Lower bounds from spin-reflection positivity for a 10-site piece of the square lattice in the Hubbard model

The sites, with one orbital each, lie on a square grid:

 1   2   3   4
 5       6   7
 8   9  10

The 11 nearest-neighbour bonds are 1–2–3–4, 6–7, 8–9–10, 1–5, 3–6, 4–7, 5–8 and 6–10. The Hamiltonian is H = −t Σ hᵢⱼ + U Σ nᵢ↑nᵢ↓, where hᵢⱼ = Σσ (c†ᵢσ cⱼσ + h.c.) hops along a bond. Here t = 1 and U = 6, so energies are in units of t.

E(M) is the lowest energy of this finite lattice model with 10 electrons and Sᶻ = M, that is, with total spin at least M. We certify these energies and the spin gap.

Bounds are rounded outwards (lower ones down, upper ones up), unless marked ≈. Differences and percentages come from the printed numbers, and errors marked < are rounded up.

Sites 1, 3, 7, 8 and 10 form one sublattice, against five in the other, and we start from half the difference, M = 0. Exchange particles and holes for the down spins, with a sign on one sublattice. A state becomes a 252×252 matrix W, indexed by the occupations a of five up electrons and b of five down holes. H acts as L(W) = TW + WT + D∘W, where T is the spinless hopping, ∘ multiplies entries, and D(a, b) = 30 − 6a·b. The cross term is minus a Gram matrix.

Replacing a Hermitian W by |W| can't raise that term and changes no other, so some lowest state has W₀ ⪰ 0 (Lieb). If W ≻ 0 and L(W) ⪰ eW, then E(0) tr(W₀W) = tr(W₀L(W)) ≥ e tr(W₀W). This matrix form of Barta's bound needs only 252×252 factorizations for 63,504 amplitudes. The one-electron levels are ±2.335, ±1.715, ±1.450, ±0.661 and ±0.261. W = 1 has L(W) = 2T, so the lowest five give e ≈ 2×(−6.422) = −12.844. The best determinant found gives −3.50595 and a converged Lanczos vector −4.44542. Errors below are measured from the latter, as shares of the correlation energy between the two, 0.93947.

The matrix exp(−βT) is a projected spin-density-wave state, and multiplying its entries by exp(−gD), a Gutzwiller factor, keeps it positive. With tr W² = 1 and δ = 10⁻⁷ added to the diagonal, the largest e and the Rayleigh quotient bracket E(0) (a dash is below −100):

β | g = 0 | g = 0.05 | g = 0.1 | g = 0.2 | g = 0.3
0.15 | [−8.2, −2.7] | [−9.2, −2.2] | [−10.0, −1.7] | [−11.2, −1.0] | [−11.9, −0.5]
0.3 | [−6.6, −3.77] | [−6.6, −3.48] | [−7.9, −2.9] | [−9.8, −1.8] | [−11.1, −1.1]
0.4 | [−19, −3.74] | [−5.6, −3.86] | [−6.7, −3.49] | [−9.0, −2.3] | [−10.5, −1.4]
0.7 | [−91, −2.3] | [−20, −3.73] | [−5.9, −4.14] | [−7.2, −3.3] | [−9.3, −2.1]
1.5 | [–, 0.6] | [−48, −2.0] | [−16, −3.57] | [−7.9, −4.04] | [−8.3, −2.9]
3 | [–, 1.8] | [−63, −0.9] | [−28, −2.7] | [−12.9, −3.79] | [−11.2, −3.0]

The best lower bound here, at β = 0.4 and g = 0.05, errs by 123%, and the best upper bound, at β = 0.7 and g = 0.1, by 33%. Lanczos vectors grown from W = 1 needn't be positive, so δ is tuned for their lower bounds.

steps | least eigenvalue of W | δ | E(0) ≥ | error | E(0) ≤ | error
4 | −0.007 | 0.03 | −5.99 | 164% | −3.869 | 61%
8 | −0.01 | 0.03 | −6.25 | 192% | −4.339 | 11%
12 | −0.002 | 0.01 | −6.53 | 222% | −4.429 | 1.7%
16 | 5×10⁻⁴ | 0.003 | −5.14 | 74% | −4.4438 | 0.17%
24 | 3×10⁻⁴ | 3×10⁻⁴ | −4.56 | 12% | −4.44541 | 0.0011%
32 | 2×10⁻⁴ | 10⁻⁵ | −4.4487 | 0.35% | −4.44542 | <0.002%

After 98 Lanczos steps, W's eigenvalues begin 0.488, 0.438, 0.233, 0.217 and 0.175. With δ = 10⁻⁷ it proves −4.44545 ≤ E(0) ≤ −4.44542, in 0.3 s. Other sectors go the same way.

M | size of W | free electrons | E(M) ≥ | E(M) ≤ | E(M) − E(M − 1)
0 | 252 | −12.844 | −4.4455 | −4.4454 | –
1 | 210 | −12.322 | −4.2038 | −4.2037 | [0.2416, 0.2418]
2 | 120 | −11.000 | −3.6226 | −3.6225 | [0.5811, 0.5813]
3 | 45 | −8.100 | −2.7026 | −2.7025 | [0.9199, 0.9201]
4 | 10 | −4.670 | −1.5589 | −1.5588 | [1.1436, 1.1438]
5 | 1 | 0.000 | 0.0000 | 0.0000 | [1.5588, 1.5589]

So the ground state is a singlet, and the lowest state of higher spin is 0.2416 to 0.2418 above it, against 0.522 for free electrons.